Handy–Bessis bounds for the potential 0.5/r − 0.1r + r² (four dimensions, ℓ = 1)

A particle in four dimensions has H = p² + V(r), with V = 0.5/r − 0.1r + r² and ħ = 2m = 1. Its angular momentum is ℓ = 1. Bound the lowest level of this sector, E₀.

Bounds, including derived ones, are rounded outwards (lower ones down, upper ones up). Widths and widening factors come from the printed numbers.

The reduced radial function u obeys −u″ + Uu = Eu, with U = 3.75r⁻² + 0.5r⁻¹ − 0.1r + r², and vanishes at the origin like r^(5/2). The lowest state has no node, so μₜ = ∫rᵗ Gu dr, with G = r^(5/2), are the moments of a positive measure. For a test function Gh, (H − E)Gh = GR with
  R = −h″ − 5r⁻¹h′ + (r² − 0.1r + 0.5r⁻¹ − E)h.
At E = E₀, ∫GRu dr = 0. Taking h = rᵗ gives
  μₜ₊₂ − 0.1μₜ₊₁ − Eμₜ + 0.5μₜ₋₁ − t(t + 4)μₜ₋₂ = 0
With μ₀ = 1, in terms of E, μ₁ and μ₋₁,
  μ₂ = E + 0.1μ₁ − 0.5μ₋₁
  μ₃ = −0.5 + 0.1E + 0.01μ₁ + Eμ₁ + 4.95μ₋₁
  μ₄ = 11.95 + 0.01E + E² − 0.499μ₁ + 0.2Eμ₁ + 0.495μ₋₁ − 0.5Eμ₋₁
  μ₅ = (11950 − 9990E + 2000E² + 209001μ₁ + 300Eμ₁ + 10000E²μ₁ + 2995μ₋₁ + 49000Eμ₋₁)/10000

Their Hankel matrix must be positive, also when weighted by r⁻¹. For instance,
  μ₂ − μ₁² = E + 0.1μ₁ − 0.5μ₋₁ − μ₁² ≥ 0
  μ₁μ₃ − μ₂² = −E² − 0.5μ₁ − 0.1Eμ₁ + Eμ₋₁ + Eμ₁² + 5.05μ₁μ₋₁ − 0.25μ₋₁² ≥ 0
Where that fails, some h has R > 0, which the integral above forbids at E₀. At E = 5,
  h = r² − 6r + 9.6
  h′ = 2r − 6
  h″ = 2
  R = r⁴ − 6.1r³ + 5.2r² + 29.54r − 63 + 34.8r⁻¹
R is positive for r > 0, with minimum 0.32 at r ≈ 2.98. As h > 0 too, the local energy E + R/h exceeds E, and E₀ > 5 (Barta).
At E = 6.26,
  h = r⁶ − 19r⁵ + 143.6r⁴ − 536r³ + 965r² − 573r − 241.5
  h′ = 6r⁵ − 95r⁴ + 574.4r³ − 1608r² + 1930r − 573
  h″ = 30r⁴ − 380r³ + 1723.2r² − 3216r + 1930
  R = r⁸ − 19.1r⁷ + 139.24r⁶ − 430.92r⁵ + 50.164r⁴ + 3612.66r³ − 11088.3r² + 15349.63r − 10354.71 + 2744.25r⁻¹
R is positive for r > 0, with minimum 0.25 at r ≈ 3.17. Here h changes sign at r ≈ 3.32. Kept only where h < 0, so that hR < 0, the test function is a trial state of energy below E, so E₀ < 6.26.
The table has the best bounds found as more moments are used, each with an exactly checked h. Diagonalization guides the search for E. The interval's width is relative to the first excitation energy in this sector, E₁ − E₀ ≈ 3.93.

moments up to | matrix size | E₀ | width | seconds
r² | 2 | ≥ 1.0 | — | 0.02
r⁴ | 3 | ≥ 5.1 | — | 0.02
r⁶ | 4 | [5.77, 8.5] | 0.69 | 0.03
r⁸ | 5 | [5.93, 6.23] | 0.076 | 0.03
r¹⁰ | 6 | [6.131, 6.23] | 0.025 | 0.04
r¹² | 7 | [6.153, 6.171] | 0.0046 | 0.05
r¹⁴ | 8 | [6.1581, 6.16091] | 7.2×10⁻⁴ | 0.05
r¹⁶ | 9 | [6.16023, 6.16091] | 1.7×10⁻⁴ | 0.06
r²⁰ | 11 | [6.160390, 6.1604049] | 3.8×10⁻⁶ | 0.1
r²⁴ | 13 | [6.16040155, 6.16040207] | 1.3×10⁻⁷ | 0.1

With moments up to r⁸: leaving out the matrix weighted by r⁻¹ widens the interval to [2.6, 11.6], by a factor of 30. Any positive factor may multiply both the measure and the test function, which changes the recursion. With moments up to r⁸, and factors scaled to the diagonalized state's size:

factor | E₀ | width
exp(−0.7r) | [6.115, 6.32] | 0.052
exp(−2r) | [6.11, 6.181] | 0.018
exp(−5r) | [6.112, 6.8] | 0.18
exp(−0.2r²) | [6.149, 6.186] | 0.0094
exp(−0.5r²) | ≤ 6.1630 | —
exp(−r²) | ≤ 6.28 | —

With the factor exp(−0.2r²),
  R = −h″ + (0.8r − 5r⁻¹)h′ + (0.84r² − 0.1r + 2.4 + 0.5r⁻¹ − E)h
  0.84μₜ₊₂ − 0.1μₜ₊₁ + [0.8(t + 3) − E]μₜ + 0.5μₜ₋₁ − t(t + 4)μₜ₋₂ = 0
At E = 6.145,
  h = r⁶ − 11.7r⁵ + 44r⁴ − 26r³ − 146r² + 37r + 498.3
  h′ = 6r⁵ − 58.5r⁴ + 176r³ − 78r² − 292r + 37
  h″ = 30r⁴ − 234r³ + 528r² − 156r − 292
  R = 0.84r⁸ − 9.928r⁷ + 39.185r⁶ − 28.7235r⁵ − 209.87r⁴ + 629.15r³ − 692.958r² + 314.205r − 95.6335 + 64.15r⁻¹
R is positive for r > 0, with minimum 0.27 at r ≈ 1.45. Also h > 0, so E₀ > 6.145.
At E = 6.21,
  h = r⁴ − 9.5r³ + 28.6r² − 17r − 33.6
  h′ = 4r³ − 28.5r² + 57.2r − 17
  h″ = 12r² − 57r + 57.2
  R = 0.84r⁶ − 8.08r⁵ + 24.364r⁴ − 3.245r³ − 126.48r² + 268.33r − 223.684 + 68.2r⁻¹
R is positive for r > 0, with minimum 0.13 at r ≈ 1.82. Here h changes sign at r ≈ 3.50, so E₀ < 6.21.

moments up to | E₀ with this factor | width | seconds
r² | ≥ 3.4 | — | 0.01
r⁴ | [5.93, 8.8] | 0.73 | 0.02
r⁶ | [5.96, 6.195] | 0.060 | 0.03
r⁸ | [6.149, 6.186] | 0.0094 | 0.03
r¹⁰ | [6.1587, 6.1622] | 8.9×10⁻⁴ | 0.04
r¹² | [6.16022, 6.16048] | 6.6×10⁻⁵ | 0.04
r¹⁴ | [6.1603988, 6.160434] | 9.0×10⁻⁶ | 0.05
r¹⁶ | [6.1603988, 6.1604025] | 9.4×10⁻⁷ | 0.06
r²⁰ | [6.16040182, 6.16040185] | 7.6×10⁻⁹ | 0.1

Perturbation theory about the Coulomb potential −10/r, whose lowest state is r^(5/2) exp(−2r), multiplies that state by 1 + h₁ + h₂ + …, with
  h₁ = (1008r − 99r² − 40r³)/480
  h₂ = (3590055r² − 826920r³ − 243396r⁴ + 37440r⁵ + 6400r⁶)/1843200
Its partial sums, of the terms as rounded, compare with the best bounds on E₀ as follows.

order | energy term | sum | (sum − nearer bound)/(E₁ − E₀)
0 and 1 | 6.875 | 6.875 | 0.18
2 | −2709/2048 ≈ −1.323 | 5.552 | −0.15
3 | ≈ 1.267 | 6.819 | 0.17
4 | ≈ −2.657 | 4.162 | −0.51
5 | ≈ 16.664 | 20.826 | 3.7
6 | ≈ −156.705 | −135.879 | −36

Let E* be the lowest level for ℓ = 2. With test functions r^(7/2) exp(−0.2r²) h,
  R = −h″ + (0.8r − 7r⁻¹)h′ + (0.84r² − 0.1r + 3.2 + 0.5r⁻¹ − E)h
  0.84μₜ₊₂ − 0.1μₜ₊₁ + [0.8(t + 4) − E]μₜ + 0.5μₜ₋₁ − t(t + 6)μₜ₋₂ = 0
  μ₂ = (−160 + 50E + 5μ₁ − 25μ₋₁)/42
  μ₃ = (−1850 + 250E − 8375μ₁ + 2100Eμ₁ + 14575μ₋₁)/1764
  μ₄ = (3014750 − 838750E + 105000E² − 136375μ₁ + 21000Eμ₁ + 324875μ₋₁ − 52500Eμ₋₁)/74088
At E = 7.8,
  h = r⁴ + 1000r² − 7000r + 12800
  h′ = 4r³ + 2000r − 7000
  h″ = 12r² + 2000
  R = 0.84r⁶ − 0.1r⁵ + 838.6r⁴ − 5979.5r³ + 8412r² + 25820r − 78380 + 55400r⁻¹
R is positive for r > 0, with minimum 58 at r ≈ 1.71. Also h > 0, so E* > 7.8.
At E = 8.2,
  h = r⁴ − 9.6r³ + 29r² − 16r − 37.63
  h′ = 4r³ − 28.8r² + 58r − 16
  h″ = 12r² − 57.6r + 58
  R = 0.84r⁶ − 8.164r⁵ + 23.52r⁴ + 9.12r³ − 173.4092r² + 344.663r − 283.85 + 93.185r⁻¹
R is positive for r > 0, with minimum 0.041 at r ≈ 2.19. Here h changes sign at r ≈ 3.49, so E* < 8.2.
Moments up to r²⁰ put E* in [8.07936270, 8.07936274], and E* − E₀ in [1.91896085, 1.91896092].